Moment hierarchy for the transverse-field Ising ferromagnet on a five-coordinated tetragonal net, J = (−1, −1), h = 3

Spins 1/2 with Pauli matrices X, Y, Z sit on an infinite five-coordinated tetragonal net. Its 3D cell has four sites (A1 to A4), and A2(0,1,0) is A2 shifted by (0,1,0) cells. Each cell's ten bonds form two symmetry classes:
class 1, J₁ = −1: A1–A2, A1–A2(0,1,0), A1–A3, A1–A3(−1,0,0), A2–A4, A2–A4(−1,0,0), A3–A4(0,0,−2), A3–A4(0,1,−2) (making separate nets)
class 2, J₂ = −1: A1–A4(0,1,−1), A2–A3(−1,0,1) (making dimers)
H = Σ J ZᵢZⱼ − h Σ Xᵢ counts each bond once, with h = 3. Bound the ground-state energy per site, e.

Bounds and proved ranges are rounded outwards (lower ends down, upper ends up), and a tiny safety margin can shift even round values. Gaps and percentages come from the printed numbers.

Let z₁, z₂ be the means of ⟨ZZ⟩ over each class and x that of ⟨X⟩ over the sites. Then e = −2z₁ − 0.5 z₂ − 3x. A site's X term anticommutes with its half of its bonds, of norm 2.5. Their squares add, so e ≥ −√(3² + 2.5²) ≥ −3.9052.

Any state bounds e from above. These repeat a unit along the given cell vectors, perhaps with commuting or disjoint gates on top, so that interval arithmetic can evaluate them on the infinite lattice.
optimized unit | repeated by | e ≤
four unentangled spins | (1,0,0) (0,1,0) (0,0,1) | −3.4 + 10⁻⁶
four spins with 10 commuting gates exp(−iθSᶻSᶻ), one a bond, in local axes | (1,0,0) (0,1,0) (0,0,1) | −3.4204
one 16-site cluster | (1,1,−1) (1,0,1) (1,−1,−1) | −3.4105
one 16-site cluster joined by four 4-site gates | (1,1,−1) (1,0,1) (1,−1,−1) | −3.4172

The matrix ⟨P†Q⟩ over any list of operators is positive semidefinite in every state. A ground state averaged over symmetries keeps its energy, so entries can be equated under translations and 8 point operations, and many vanish or coincide by spin symmetries and time reversal. Optimizing over the remaining entries, or moments, is a semidefinite program, whose dual certificate is verified in interval arithmetic. The list is centred on A1, with 1 included, and reach is the sum of an operator's sites' distances from the centre, in bonds. For example, with A1, A2, A4(0,1,−1), A3 as sites 0 to 3, the matrix's real part includes
P \ Q | Z₀ | Z₁ | Z₂ | Z₃ | iY₀
Z₀ | 1 | z₁ | z₂ | z₁ | x
Z₁ | z₁ | 1 | ⟨Z₁Z₂⟩ | ⟨Z₁Z₃⟩ | 0
Z₂ | z₂ | ⟨Z₁Z₂⟩ | 1 | ⟨Z₂Z₃⟩ | 0
Z₃ | z₁ | ⟨Z₁Z₃⟩ | ⟨Z₂Z₃⟩ | 1 | 0
iY₀ | x | 0 | 0 | 0 | 1

rung | operators added (how many) | moments | e ≥ | relative gap to −3.4204 | uncertified z₁, z₂, x | seconds
1 | X, Y, Z to reach 1 (18); H's own bond strings to reach 1 (5) | 35 | −3.5580 | 4.0% | 0.60, 0.60, 0.69 | <0.1
2 | X, Y, Z to reach 2 (78); H's own bond strings to reach 3 (25) | 370 | −3.4716 | 1.5% | 0.61, 0.61, 0.65 | 0.1
3 | other Pauli strings on bonds to reach 1 (40) | 718 | −3.4446 | 0.71% | 0.60, 0.60, 0.65 | 0.3
4 | X, Y, Z to reach 4 (483); H's own bond strings to reach 5 (105) | 4156 | −3.4320 | 0.34% | 0.61, 0.61, 0.64 | 49
Three-spin products live on connected triples.

Starting from rung 3's −3.4446, each group of operators is either dropped or extended by one shell, and the extensions' gains were used to choose rung 4:
operators | e ≥ if dropped | next reach (how many) | moments | e ≥ if extended
X, Y, Z | −3.5175 | 3 (219) | 1620 | −3.4346
H's own bond strings | −3.4446 | 5 (105) | 1497 | −3.4446
other Pauli strings on bonds | −3.4716 | 3 (200) | 2947 | −3.4352
three-spin products | absent | 2 (270) | 3100 | −3.4361
Dropping X, Y, Z costs most, 0.0729 or 301% of that rung's gap. Of the extensions that were run, that of X, Y, Z gains most, 0.01 or 41% of that rung's gap.

Rung 4 raises the −3.9052 found by hand to −3.4320, with a separate certificate that isn't printed. So −3.4320 ≤ e ≤ −3.4204, which is 0.0204 to 0.0320 below the unentangled state's −3.4. Quantum Monte Carlo on 1152 sites at temperature 1/10 gives an uncertified −3.4224 ± 0.0008. Minimizing and maximizing a mean under rung 3 and e ≤ −3.4204 bounds it too.
symmetry-averaged mean | rung 4, uncertified | best trial state | proved range
z₁ | 0.608 | 0.615 | 0.463 to 0.719
z₂ | 0.608 | 0.615 | 0.448 to 0.725
x | 0.637 | 0.628 | 0.541 to 0.754
ZZ on A1–A2(0,0,−1) (2 steps) | 0.584 | not run | 0.415 to 0.712
ZZ on A1–A4(0,1,0) (2 steps) | 0.583 | not run | 0.409 to 0.715
ZZ on A1–A4(0,0,−1) (3 steps) | 0.581 | not run | 0.385 to 0.719
ZZ on A1–A1(0,0,1) (3 steps) | 0.580 | not run | not run
ZZ on A1–A2(0,0,1) (4 steps) | 0.577 | not run | not run

At other values of h, rung 3 and a state with commuting gates, its repeating unit and angles chosen afresh for each row, give these bounds, beside the rung's uncertified means:
h | e ≥ | e ≤ | relative gap | z₁ | z₂ | x | ZZ on A1–A2(0,0,−1)
0 | −2.5001 | −2.4999 | 0.0080% | 1.00 | 1.00 | 0.00 | 1.00
1 | −2.6011 | −2.6002 | 0.035% | 0.96 | 0.96 | 0.20 | 0.96
2 | −2.9123 | −2.9040 | 0.29% | 0.83 | 0.83 | 0.42 | 0.83
4 | −4.2067 | −4.1669 | 0.96% | 0.29 | 0.29 | 0.87 | 0.23
5 | −5.1369 | −5.1211 | 0.31% | 0.13 | 0.13 | 0.96 | 0.06
7 | −7.0918 | −7.0878 | 0.056% | 0.08 | 0.08 | 0.99 | 0.02